Lower bounds from smaller clusters, for a biexciton with hole masses 5 and 1 and electron mass 5 in a plane

Four point charges move in a continuous plane, with H = Σ pᵢ²/2mᵢ + Σᵢ<ⱼ qᵢqⱼ/rᵢⱼ and ħ = 1. Particles 1 to 4 have charges +1, −1, −1, +1 and masses 5, 5, 5, 1. E is the bottom of the spectrum, at zero total momentum, with identical particles symmetric in space. Labels such as 12 name groups of particles. Bound E by splitting H.

Bounds are rounded outwards (lower ones down, upper ones up). Gaps, and percentages of them, come from the printed numbers.

If H is split into pieces, E is at least the sum of their ground energies. An attraction −g/r with kinetic energy νk²/2, where the momentum k is conjugate to the separation, has the ground energy −2g²/ν. An isolated pair has ν = 1/mᵢ + 1/mⱼ:
attracting pairs | g | ν | energy alone
12, 13 | 1 | 0.4 | −5
24, 34 | 1 | 1.2 | −5/3

Drop the repulsions (14, 23) and divide each particle's kinetic energy equally among its attractions. Rounded down, the pairs get ν₁₂ = ν₁₃ = 0.2; ν₂₄ = ν₃₄ = 0.6, so E ≥ −2[2 × 1/0.2 + 2 × 1/0.6] ≥ −26.667. Better, particle 1 gives 0.5 to 12 and 0.5 to 13; 2 gives all to 12; 3 gives all to 13; 4 gives 0.5 to 24 and 0.5 to 34. Then ν₁₂ = ν₁₃ = 0.3; ν₂₄ = ν₃₄ = 0.5, and E ≥ −2[2 × 1/0.3 + 2 × 1/0.5] ≥ −21.334.

At zero total momentum p₁ can be eliminated, and any combination Σcₙpₙ with cⱼ − cᵢ = 1 (and c₁ = 0) is conjugate to the separation of i and j. A semidefinite program picks
k₁₂ = p₂ + 0.298p₃ + 0.524p₄, ν₁₂ = 0.353
k₁₃ = 0.298p₂ + p₃ + 0.524p₄, ν₁₃ = 0.353
k₂₄ = −0.133p₂ + 0.063p₃ + 0.867p₄, ν₂₄ = 0.668
k₃₄ = 0.063p₂ − 0.133p₃ + 0.867p₄, ν₃₄ = 0.668
To three decimals, Σνk² is 0.399p₂² + 0.399p₃² + 1.198p₄² + 0.398p₂·p₃ + 0.399p₂·p₄ + 0.399p₃·p₄, and twice the kinetic energy is 0.4p₂² + 0.4p₃² + 1.2p₄² + 0.4p₂·p₃ + 0.4p₂·p₄ + 0.4p₃·p₄. Unrounded, the latter minus the former is positive semidefinite. So E ≥ −2[2 × 1/0.353 + 2 × 1/0.668] ≥ −17.320.

A triple can also keep part of a repulsion. Each takes a positive part of the kinetic form, which fixes its three ν (rounded here, with their shares of the isolated values; the rest of each is spent in triples that lack that pair). Its energy is at least inf (hφ)/φ for its Hamiltonian h and any φ > 0 (Barta). Here log φ is a polynomial of 255 terms in compactified distances, and Bernstein expansions verify the infimum. With optimized shares:
123: potential −0.71/r₁₂ − 0.71/r₁₃ + 0.87/r₂₃, with ν₁₂ = 0.2704 (68%), ν₁₃ = 0.2704 (68%), ν₂₃ = 0.1259 (31%). Its pair 12 alone would have −3.729, and the triple is above −3.8819.
124 (and likewise 134): potential −0.29/r₁₂ − 0.67/r₂₄ + 0.5/r₁₄, with ν₁₂ = 0.1245 (31%), ν₂₄ = 0.5259 (44%), ν₁₄ = 0.2237 (19%). Its pair 24 alone would have −1.707, and the triple is above −1.7333.
234: potential −0.33/r₂₄ − 0.33/r₃₄ + 0.13/r₂₃, with ν₂₄ = 0.4594 (38%), ν₃₄ = 0.4594 (38%), ν₂₃ = 0.0092 (2.3%). Its pair 24 alone would have −0.4741, and the triple is above −0.9869.
So E ≥ −3.8819 − 2 × 1.7333 − 0.9869 ≥ −8.336.

From above, 200 correlated Gaussians give E ≤ −7.355, in ball arithmetic. Relative to that energy:
pieces | E ≥ | gap | seconds
pairs, equal shares | −26.667 | 263% | –
pairs, tuned shares | −21.334 | 190% | –
pairs, mixed momenta | −17.320 | 135% | 0.03
triples | −8.336 | 13% | 120
Thus −8.336 ≤ E ≤ −7.355, from the row for triples. Triples close 90% of the gap that pairs leave.

The rest is uncertified. The triples' own trial energies add up to −8.227, so up to about 11% of their gap comes from bounding them, and the rest from the splitting. With the repulsions dropped, the best triples would give about −16.7. In the Gaussian state the repulsion is 2.35 (14) and 3.16 (23), or 55% of the pairs' gap of 9.965. Each triple's mean in that state exceeds its bound. The last column is the loss, relative to |E|, of the best splitting without that triple and its copies.
triple | mean | excess, over all copies | loss without it
123 | −3.6950 | 0.1869 | 43%
124 (×2) | −1.4270 | 0.6126 | 35%
234 | −0.8060 | 0.1809 | 2.8%

The relaxations' optimal ⟨1/r⟩, beside the Gaussian state's:
pairs | coupling | pairs' optimum | triples' optimum | Gaussians
12, 13 | −1 | 11.3 | 6.9 | 7.18
14 | +1 | dropped | 1.8 | 2.35
23 | +1 | dropped | 2.5 | 3.16
24, 34 | −1 | 5.99 | 3.4 | 2.93